Bounds on ground-state correlations in the t–J model on the two-leg ladder at n = 1/2

Spin-½ electrons move on an infinite one-dimensional lattice with sites A and B in each cell, and the operators c are projected so that no site is doubly occupied. Each cell's bonds, with the far end's cell offset in brackets, are of two types:
  α (legs): A–A(1), B–B(1), with t = 1, J = 1.5
  β (rungs): A–B, with t = 0.5, J = 0.38
Each site has three bonds.

  H = Σ_bonds [−t T_ij + J(S_i·S_j − (1/4) n_i n_j)],

with T_ij = Σ_σ (c†_iσ c_jσ + h.c.), n_i = n_i↑ + n_i↓ and S_i the spin at i. There are n = 1/2 electrons per site, or 1 per cell, and e is the ground-state energy per site. What can be proved about ⟨S(A0)·S(B0)⟩ and ⟨T(A0,A1)⟩ and about other local means, in any ground state averaged over the translations and point symmetries of H? Sites are named by position, so B1 is site B of cell 1.

Bounds and proved ranges are rounded outwards (lower ends down, upper ends up), and a tiny safety margin can shift even round values. Percentages and ratios come from the printed numbers.

Averaging also over spin rotations changes none of the means bounded here. The state's expectation values (moments) have the given density, and obey four more kinds of constraint. Minimizing and maximizing a mean over all symmetric moments that do so is a semidefinite program, whose dual certifies the range.

Positivity: ⟨O†O⟩ ≥ 0 for every O on one bond, and for all linear combinations of the following. Operators are taken from windows: those of radius 0 to 4, counted in bonds, around the sites A0 A1 hold 2, 6, 10, 14 and 18 sites. The largest supplies c_i. That of radius 2 supplies S_i; n_i; c†_i c_j; c_i c_j; ñ_i c_j; S_i c_j; S_i S_j; S_i c_l. Here a pair i, j is a bond; l is two bonds from i; ñ_i = n_i − 2/3. Adjoints and all spin components are included. Positivity is also imposed for all O on the sites A0 B0 A1 B1. These involve 760 moments and give e ≥ −0.9205.

Energy: a ground state lies below every trial state. Uncorrelated sites, filled at random, have energy −169/1600. A Fermi sea with one fixed spin direction on each site (hardly any net spin) gives e ≤ −0.6603. Matrix-product states of bond dimension 16, 40 and 100 give e ≤ −0.8509, −0.8655 and −0.8709. So the moments' energy is held below −0.8709.

Stationarity: ⟨[H, O]⟩ = 0 for every number-conserving O. A search among O of low degree gave three independent equations with no new moments.

Stability: the state is a ground state of H − μN for some chemical potential μ, so ⟨O†[H − μN, O]⟩ ≥ 0. This is imposed for linear combinations of one-site operators from the window of radius 2. Since μ is unknown, they have to conserve N. For Hermitian O it is the sum rule ⟨[O, [H, O]]⟩ ≥ 0:
  O = n(A0) gives 0.5⟨T(A0,B0)⟩ + 2⟨T(A0,A1)⟩ ≥ 0;
  O = Sᶻ(A0) gives 0.125⟨T(A0,B0)⟩ − (19/75)⟨S(A0)·S(B0)⟩ + 0.5⟨T(A0,A1)⟩ − 2⟨S(A0)·S(A1)⟩ ≥ 0.

The table has the proved ranges as constraints are added, and then as some are weakened again.
constraints | ⟨S(A0)·S(B0)⟩ | ⟨T(A0,A1)⟩ | seconds
single bonds and energy | −0.376 to 0.126 | −0.074 to 1.000 | <0.1
positivity and energy | −0.183 to 0.058 | 0.366 to 0.671 | 7
+ stationarity | −0.173 to 0.057 | 0.370 to 0.669 | 7
+ stability | −0.173 to 0.057 | 0.370 to 0.669 | 6
all four, with the mean-field ceiling −0.6603 | −0.275 to 0.106 | 0.029 to 0.674 | 6
no energy ceiling | −0.376 to 0.121 | −0.001 to 0.674 | 5
no energy ceiling and no stability | −0.376 to 0.126 | −0.674 to 0.674 | 5
For ⟨S(A0)·S(B0)⟩, stationarity narrows the range by 4.6%. With no ceiling it is 2.2 times as wide. For ⟨T(A0,A1)⟩, stationarity narrows the range by 2.0%. With no ceiling it is 2.3 times as wide, and there stability cuts 50% of the range.

With all constraints, the proved ranges are these, beside uncertified values.
mean | bonds apart | proved range | best trial state | mean field
⟨T(A0,A1)⟩ | 1 | 0.370 to 0.669 | 0.562 | 0.637
⟨T(A0,B0)⟩ | 1 | −0.009 to 0.712 | 0.282 | 0.000
⟨T(A0,B1)⟩ | 2 | −0.075 to 0.434 | 0.168 | 0.000
⟨T(A0,A2)⟩ | 2 | −0.037 to 0.518 | 0.330 | 0.000
⟨T(A0,B2)⟩ | 3 | −0.239 to 0.223 | −0.011 | 0.000
⟨T(A0,A3)⟩ | 3 | −0.297 to 0.366 | 0.119 | −0.212
⟨S(A0)·S(B0)⟩ | 1 | −0.173 to 0.057 | −0.032 | −0.063
⟨S(A0)·S(A1)⟩ | 1 | −0.159 to −0.035 | −0.099 | 0.037
⟨S(A0)·S(B1)⟩ | 2 | −0.110 to 0.051 | −0.011 | −0.063
⟨S(A0)·S(A2)⟩ | 2 | −0.135 to 0.060 | −0.044 | 0.063
⟨S(A0)·S(A3)⟩ | 3 | −0.193 to 0.187 | −0.0004 | 0.060
⟨n(A0) n(A1)⟩ | 1 | 0.120 to 0.296 | 0.193 | 0.149
⟨n(A0) n(B0)⟩ | 1 | 0.103 to 0.348 | 0.237 | 0.250
⟨n(A0) n(A2)⟩ | 2 | 0.127 to 0.347 | 0.230 | 0.250
⟨n(A0) n(B1)⟩ | 2 | 0.148 to 0.340 | 0.245 | 0.250
⟨n(A0) n(B2)⟩ | 3 | 0.132 to 0.366 | 0.248 | 0.250

The sign of the spin correlation is antiferromagnetic for ⟨S(A0)·S(A1)⟩, and left open for ⟨S(A0)·S(B0)⟩, ⟨S(A0)·S(B1)⟩, ⟨S(A0)·S(A2)⟩ and ⟨S(A0)·S(A3)⟩. The ranges exclude the mean-field value of ⟨S(A0)·S(A1)⟩ and ⟨S(A0)·S(A2)⟩. The energy itself is known to 6.5% of the 0.7653 gained over the uncorrelated sites: −0.9205 ≤ e ≤ −0.8709.